A Delsarte–Yudin test of an eigenspace embedding of the point graph of a generalized quadrangle of order (4, 4) as a ground state of 1/r² on S⁴⁹

N = 85 classical particles lie on the unit sphere in ℝ⁵⁰, and r is the chord between two. The energy E sums 1/r² over all 3570 pairs, and E₀ is its minimum. The candidate is the vertices of the point graph of a generalized quadrangle of order (4, 4), which is distance-regular with intersection array {20, 16; 1, 5}, projected on the eigenspace 3 of its adjacency matrix and normalized.

Bounds are rounded outwards (lower ones down, upper ones up). Unlike other decimals, differences from a bound (also as percentages) use its printed value.

A vertex has 20, 64 others at graph distances 1, 2. The eigenvalue equation for the inner products t_i at distance i reads 20t₁ = 3, 1 + 3t₁ + 16t₂ = 3t₁, so they are 3/20, −1/16. Their squares sum to 17/10 over all vertices, which confirms the dimension 85/(17/10) = 50.

With t = x·y = 1 − r²/2, a pair has f(t) = 1/(2 − 2t). The zonal polynomials of S⁴⁹ are P₁ = t, P₂ = (50t² − 1)/49, P₃ = (52t³ − 3t)/49, … Decimals are calculated from unrounded values, and then rounded.
t | partners n | f | P₂ | P₃
−1/16 | 64 | 8/17 | −103/6272 | 179/50176
3/20 | 20 | 10/17 | 1/392 | −549/98000
So E/N = ½ Σ n f = 356/17. The candidate's structure factors S_k = 1 + Σ n P_k are S₁ = 0, S₂ = 0, S₃ = 21879/19600, so it's a 2-design. Any configuration's S_k are sums of squares, and for h = Σ c_k P_k,
2E/N = 85c₀ − h(1) + Σ n (f − h) + Σ_(k≥1) c_k S_k.
A bound needs h ≤ f and c₁, c₂, … ≥ 0.

Interpolating f at its own −1/16, −1/16, 3/20, 3/20 gives Newton coefficients 8/17, 128/289, 2560/4913, 51200/83521, and h = 213004/417605 + 0.534307 P₁ + (206976/417605) P₂ + 0.577653 P₃. It proves E₀/N ≥ 20.618, and misses the candidate by (c₃S₃)/2 ≈ 0.32.

In an ideal 2-design, the 84 partners would have Σt = −1, Σt² = 7/10. Radau quadrature puts them at −1 and the root of 830t + 3, that is at −1, −0.0036, with weights 0.7, 83.3. Let h touch f nearby. The divided differences of f at −1, 0, 0 are
order 0: 1/4, 1/2, 1/2
order 1: 1/4, 1/2
order 2: 1/4
Newton's products expand as
t + 1 = 1 + P₁
(t + 1)t = 1/50 + P₁ + (49/50) P₂
So h = 101/200 + (1/2) P₁ + (49/200) P₂. The slack f − h = (1/4)(t + 1)t²/(1 − t) is nonnegative on [−1, 1). Hence E₀/N ≥ (85c₀ − h(1))/2 = (85 × 101/200 − 5/4)/2, and
20.837 ≤ E₀/N ≤ 20.942.

These bounds differ by 0.105, which is 21% of the 0.506 saved over random positions. Of the slack, 26.6% comes from t = −1/16 and 73.4% from t = 3/20.

Lower degrees give 20.75 (degree 1, contacts at −0.012).